Bounds on the spin states of a tetrahedron of two-orbital ions with four electrons

The cluster has eight orbitals and four electrons, with model parameters in eV:
- ions A, B, C and D: orbitals a and b at ε = 0; U = 5, J = 0.8
Each atom has Σ εᵢnᵢ + U Σ nᵢ↑nᵢ↓, plus Kanamori's (U − 5J/2)nᵢnⱼ − 2J Sᵢ·Sⱼ + J(c†ᵢ↑c†ᵢ↓cⱼ↓cⱼ↑ + h.c.) for each pair of its orbitals. The hopping −t Σσ (c†ᵢσ cⱼσ + h.c.) has t = 0.8 for A(a)–B(a), B(a)–C(a), C(a)–D(a), A(a)–D(a), A(a)–C(a) and B(a)–D(a); t = 0.2 for A(b)–B(b), B(b)–C(b), C(b)–D(b), A(b)–D(b), A(b)–C(b) and B(b)–D(b).

E(S) is this finite model's lowest energy with total spin S. Which spin is lowest, and how much of the Hilbert space does a proof need?

Bounds are rounded outwards (lower ones down, upper ones up, after a tiny safety margin that can shift even round values). Unless stated otherwise, differences and percentages come from the printed numbers.

Write n(s) for an atom with n electrons and spin s. The atomic multiplets used below are
- A, B, C and D: 0(0) at 0; 1(1/2) at 0; 2(1) at 2.6; 2(0) at 4.2 and 5.8; 3(1/2) at 11; 4(0) at 22

Sort the states of spin S into classes by the multiplet on each atom, merging classes that differ by a symmetry of the bond pattern. If a state's parts have lengths xₖ, then ⟨H⟩ ≥ Σ fₖxₖ² − 2Σ τₖₗxₖxₗ, where fₖ is class k's atomic energy and τₖₗ, for l < k, is the norm of the hopping between two classes. So this comparison matrix's lowest eigenvalue bounds E(S) from below. H also conserves the parity of the electron count in each of {A(a), B(a), C(a), D(a)} and {A(b), B(b), C(b), D(b)}, so each parity sector can have its own matrix, and E(S) is at least the least of their bounds. Numerically a lowest state lies in (even, even) for S = 0 and 1 and (odd, odd) for S = 2. There the matrix has 10 classes for S = 0, seven classes for S = 1 and two classes for S = 2. Hopping within a class lowers f by the amount shown.

class | A B C D | f | τ to earlier rows, S = 0 | τ to earlier rows, S = 1 | τ to earlier rows, S = 2 | x² at the bound, S = 0 | true weight
1 | 1(1/2) 1(1/2) 1(1/2) 1(1/2) | 0 | – | – | – | 0.380 | 0.429
2 | 2(1) 1(1/2) 1(1/2) 0(0) | 2.6 | 1.73 to 1, 1.50 within | 1.64 to 1, 1.75 within | 1.54 to 1, 1.75 within | 0.246 | 0.358
3 | 2(0) 1(1/2) 1(1/2) 0(0) | 4.2 | 2.00 to 1, 1.33 to 2, 1.93 within | 1.63 to 1, 1.08 to 2, 1.60 within | no such state | 0.198 | 0.125
4 | 2(1) 2(1) 0(0) 0(0) | 5.2 | 2.00 to 2 | 1.83 to 2 | no such state | 0.018 | 0.029
5 | 2(0) 1(1/2) 1(1/2) 0(0) | 5.8 | 1.99 to 1, 1.01 to 2, 0.825 to 3, 1.91 within | 1.62 to 1, 0.983 to 2, 0.825 to 3, 1.51 within | no such state | 0.110 | 0.040
6 | 2(1) 2(0) 0(0) 0(0) | 6.8 | no such state | 1.41 to 2, 1.41 to 3 | no such state | – | –
7 | 2(0) 2(0) 0(0) 0(0) | 8.4 | 2.33 to 3 | no such state | no such state | 0.009 | 0.004
8 | 2(0) 2(0) 0(0) 0(0) | 10 | 1.65 to 3, 1.65 to 5 | no such state | no such state | 0.011 | <10⁻⁵
9 | 3(1/2) 1(1/2) 0(0) 0(0) | 11 | 1.43 to 2, 1.17 to 3, 1.43 to 4, 1.13 to 5, 1.00 to 7, 1.17 to 8, 1.60 within | 1.39 to 2, 1.01 to 3, 1.17 to 4, 0.980 to 5, 1.17 to 6, 1.60 within | no such state | 0.025 | 0.014
10 | 2(0) 2(0) 0(0) 0(0) | 11.6 | 2.33 to 5, 0.825 to 9 | no such state | no such state | 0.003 | 0.0005
11 | 4(0) 0(0) 0(0) 0(0) | 22 | 2.02 to 9 | no such state | no such state | 0.0001 | 0.00003

With their entries unrounded, the matrices' lowest eigenvalues are at least −3.908, −3.240 and −1.168. Next, keep all states below a cut in f. Alone they give an upper bound. Keeping their coupling to the rest, whose own block is replaced by floors from its comparison matrix, gives a lower bound. For S = 0 the cuts keep 32, 80, 230, 254 and 332 of 336 states. The last row is a verified diagonalization, and the others took 0.7 s in all.

method | E(0) | E(1) | E(2)
classes by charge alone | ≥ −3.588 | ≥ −3.072 | ≥ −1.701
classes by multiplet | ≥ −3.952 | ≥ −3.535 | ≥ −1.701
classes by multiplet and parity | ≥ −3.908 | ≥ −3.240 | ≥ −1.659
cut at 1 eV | [−3.717, 0.001] | [−3.240, 0.001] | [−1.659, 0.001]
cut at 3 eV | [−3.635, −1.267] | [−2.705, −1.166] | [−1.134, −1.133]
cut at 6 eV | [−2.799, −2.551] | [−2.369, −2.172] | [−1.134, −1.133]
cut at 10 eV | [−2.796, −2.581] | [−2.367, −2.224] | [−1.134, −1.133]
cut at 16 eV | [−2.760, −2.758] | [−2.351, −2.350] | [−1.134, −1.133]
all states | [−2.7597, −2.7596] | [−2.3503, −2.3502] | [−1.1336, −1.1335]

For S = 0 the multiplet bound in the sector shown misses the last row's upper end by 1.1484 eV, or 42% of |E(0)|, which measures the gain from hopping. Making the true state's couplings between classes all negative accounts for 0.1% of the unrounded slack; that part is interference around loops of classes. Finer classes needn't help: for S = 0 and 1, splitting the charge classes by multiplet lowers the bound. The ground state is a singlet, and the triplet is 409.3 to 409.5 meV higher. Given its upper bound, the rows down to the cut at 3 eV already exclude the other spins shown.

With every hopping scaled, the bound by multiplet and parity and a numerical eigenvector give these brackets.

factor | E(0) | E(1) | E(2) | width/|E(0)|
0.25 | [−0.225, −0.152] | [−0.171, −0.128] | [−0.094, −0.078] | 48%
0.5 | [−1.035, −0.705] | [−0.816, −0.589] | [−0.418, −0.292] | 47%
1.5 | [−7.405, −5.307] | [−6.213, −4.581] | [−3.259, −2.254] | 40%
2 | [−11.120, −8.026] | [−9.358, −6.972] | [−4.974, −3.469] | 39%